Three different atoms in a one-dimensional trap

Atoms A, B and C of masses 1, 3 and 1 move on a continuous line, each in a harmonic trap with ħ = ω = 1. Pairs repel by gδ(x − x′), with g(AB) = 0.5, g(AC) = 0.5 and g(BC) = 3. E is the third level of odd parity of the internal motion, without the centre of mass's ½.

Bounds are rounded outwards (lower ones down, upper ones up). Gaps come from the printed numbers.

In mass-scaled coordinates this is a plane oscillator, where a pair of reduced mass μ makes a δ line of strength γ = g√μ: 0.5√(3/4) = 0.43301 for AB, 0.5√(1/2) = 0.35355 for AC and 3√(3/4) = 2.5981 for BC. Each ordering fills a wedge of angle φ, with cos²φ = (3/4) × (1/2)/1² = 3/8 (52.24°) for BAC, cos²φ = (3/4) × (3/4)/3² = 1/16 (75.52°) for ABC and cos²φ = (1/2) × (3/4)/1² = 3/8 (52.24°) for ACB. Free levels are 2, 2, 4, 4, 4, 4, 6, 6, …, and hard cores on all three pairs give 1 + 180°/52.24° in ACB, so 4 ≤ E ≤ 4.446.

Weinstein weakens each line by letting it act on only n Hermite modes. With G their free resolvent, each negative eigenvalue of 1/γ + G(ε) is a level lifted above ε. One mode for each line lifts this level by less than 0.01.

Rayleigh–Ritz with polynomials in each wedge's polar coordinates gives upper bounds. Gaps are relative to the shift from 4, about 0.0743.
n | trial functions | lower | upper | gap | time
1 | hard cores | 4.00 | 4.45 | 606% | 0.11 s
2 | 18 | 4.07 | 4.23 | 215% | 0.12 s
4 | 60 | 4.074315 | 4.074390 | 0.10% | 0.14 s
8 | 126 | 4.07431772 | 4.07431800 | 0.00038% | 0.20 s
So 4.07431772 ≤ E ≤ 4.07431800. Eight modes give 4.016 without AB (whose trial ⟨V⟩ is 0.046), 4.061 without AC (whose trial ⟨V⟩ is 0.009) and 4.010 without BC (whose trial ⟨V⟩ is 0.012).

The same methods enclose the other low levels of this symmetry.
level | free | bounds (lower at n = 8) | all cores hard
lowest | 2 | [2.312310, 2.312312] | 1 + 180°/75.52° ≈ 3.383 in ABC
second | 2 | [2.779420, 2.779435] | 1 + 180°/52.24° ≈ 4.446 in BAC
fourth | 4 | [4.275834, 4.275839] | 3 + 180°/75.52° ≈ 5.383 in ABC
fifth | 4 | [4.672878, 4.672906] | 1 + 360°/75.52° ≈ 5.767 in ABC
sixth | 4 | [4.753801, 4.753821] | 3 + 180°/52.24° ≈ 6.446 in BAC

Scaling all couplings:
g(AB), g(AC), g(BC) | lower at n = 16 | upper
0.05, 0.05, 0.3 | 4.0079799 | 4.0079800
0.25, 0.25, 1.5 | 4.0387512 | 4.0387513
1, 1, 6 | 4.1350178 | 4.1350180
5, 5, 30 | 4.3283876 | 4.3283883